16 free fermions in a polyomino of 15 squares

· · · A · · ·
· B · C · · ·
D E F G H I J
· K L M · N ·
· O · · · · ·

A to O are unit squares. Spinless fermions fill the lowest 16 levels λₙ of the continuum −∇² in their union, which has hard walls. Bound each level and the total energy. Which level is sin πx sin πy?

Bounds are rounded outwards (lower ones down, upper ones up). Gaps and percentages come from the printed bounds.

With area 15, the Li–Yau bound on the sum is 2π×16²/15 ≥ 107.2. Cutting the region into rectangles, and freeing each side that isn't entirely wall, lowers every level. A rectangle's levels are π² times the sum of (half-waves/length)² along x and y:

piece | size | hard on | levels/π²
AC | 1×2 | left, right, top | 1 + (1/4)² = 17/16; too high: 1 + (3/4)² = 25/16
B | 1×1 | left, right, top | 1 + (1/2)² = 5/4; too high: 1 + (3/2)² = 13/4
D | 1×1 | left, bottom, top | (1/2)² + 1 = 5/4; too high: (3/2)² + 1 = 13/4
EK | 1×2 | no side | 0 + 0 = 0; 0 + (1/2)² = 1/4; 0 + 1 = 1; 1 + 0 = 1; 1 + (1/2)² = 5/4; too high: 1 + 1 = 2
FL | 1×2 | bottom, top | 0 + (1/2)² = 1/4; 0 + 1 = 1; 1 + (1/2)² = 5/4; too high: 1 + 1 = 2
GM | 1×2 | bottom | 0 + (1/4)² = 1/16; 0 + (3/4)² = 9/16; 1 + (1/4)² = 17/16; too high: 0 + (5/4)² = 25/16
H | 1×1 | bottom, top | 0 + 1 = 1; too high: 1 + 1 = 2
I | 1×1 | top | 0 + (1/2)² = 1/4; 1 + (1/2)² = 5/4; too high: 0 + (3/2)² = 9/4
J | 1×1 | right, bottom, top | (1/2)² + 1 = 5/4; too high: (3/2)² + 1 = 13/4
N, O | 1×1 | left, right, bottom | 1 + (1/2)² = 5/4; too high: 1 + (3/2)² = 13/4

Hard partitions raise every level:

piece | size | levels/π²
AC | 1×2 | 1 + (1/2)² = 5/4; 1 + 1 = 2; too high: 1 + (3/2)² = 13/4
B, D, N, O | 1×1 | 1 + 1 = 2; too high: 1 + 2² = 5
EFGKLM | 3×2 | (1/3)² + (1/2)² = 13/36; (2/3)² + (1/2)² = 25/36; (1/3)² + 1 = 10/9; 1 + (1/2)² = 5/4; (2/3)² + 1 = 13/9; 1 + 1 = 2; (4/3)² + (1/2)² = 73/36; too high: (1/3)² + (3/2)² = 85/36
HIJ | 3×1 | (1/3)² + 1 = 10/9; (2/3)² + 1 = 13/9; 1 + 1 = 2; too high: (4/3)² + 1 = 25/9

Crouzeix–Raviart levels μₙ on triangles of diameter at most h give 1/λₙ ≤ 1/μₙ + (0.1893h)² (Liu). This proves λ₂₀ ≥ 24.5, which lets the Lehmann–Goerisch method turn 19 piecewise polynomial Ritz functions into lower bounds. Level by level, there are four lower bounds and two upper ones:

n | ≥ cut | ≥ enclosing 7×5 box | ≥ Liu | ≥ Lehmann | ≤ Ritz | ≤ partitioned
1 | 0 | 0.59 | 3.11 | 3.14809 | 3.14811 | 3.57
2 | 0.61 | 1.20 | 5.32 | 5.41843 | 5.41847 | 6.86
3 | 2.46 | 1.78 | 7.81 | 7.95841 | 7.95848 | 10.97
4 | 2.46 | 2.20 | 8.11 | 8.27496 | 8.27503 | 10.97
5 | 2.46 | 2.38 | 9.28 | 9.44452 | 9.44459 | 12.34
6 | 5.55 | 3.39 | 10.56 | 10.71713 | 10.71719 | 12.34
7 | 9.86 | 3.61 | 11.83 | 11.96590 | 11.96595 | 14.26
8 | 9.86 | 3.75 | 12.69 | 12.88718 | 12.88724 | 14.26
9 | 9.86 | 4.35 | 13.81 | 14.06065 | 14.06074 | 19.74
10 | 9.86 | 4.80 | 14.37 | 14.62790 | 14.62800 | 19.74
11 | 10.48 | 5.36 | 14.49 | 14.73397 | 14.73406 | 19.74
12 | 10.48 | 5.43 | 15.05 | 15.27412 | 15.27417 | 19.74
13 | 12.33 | 6.51 | 16.79 | 17.07811 | 17.07822 | 19.74
14 | 12.33 | 6.61 | 16.96 | 17.28930 | 17.28944 | 19.74
15 | 12.33 | 6.77 | 19.33 | 19.70890 | 19.70906 | 19.74
16 | 12.33 | 7.12 | 19.35 | 19.73919 | 19.73922 | 20.02

Below, bracketing sums the cut and partitioned columns, and the finer Liu row and the last row sum theirs. The other rows are separate runs. Rows with a polynomial degree use Lehmann–Goerisch and Ritz, on meshes that are plain or graded towards the re-entrant corners. Liu's totals are compared with the last upper bound.

method | size | total ≥ | total ≤ | gap/upper | time
bracketing | 11 and 7 pieces | 123 | 244 | 50% | –
Liu, h = 0.50 | 332 edges | 163.2 | – | 19% | 40 ms
Liu, h = 0.13 | 5648 edges | 198.8 | – | 1.7% | 0.6 s
degree 2 | 93 functions | no bound, as Ritz value 19 is 27.04 | 220.2 | – | 6 ms
degree 3 | 229 functions | 198.2 | 203.7 | 2.7% | 20 ms
degree 3, graded | 1147 functions | 201.92 | 202.54 | 0.31% | 70 ms
degree 5, graded | 5901 functions | 202.3267 | 202.3280 | 0.00064% | 0.6 s

The function sin πx sin πy vanishes on every grid line, so 2π² = 19.739… is an exact level. Only the enclosure of λ₁₆ contains it, and λ₁₇ ≥ 21.80914, so it is that level, and simple. It has 15 nodal domains, where Courant's theorem allows 16.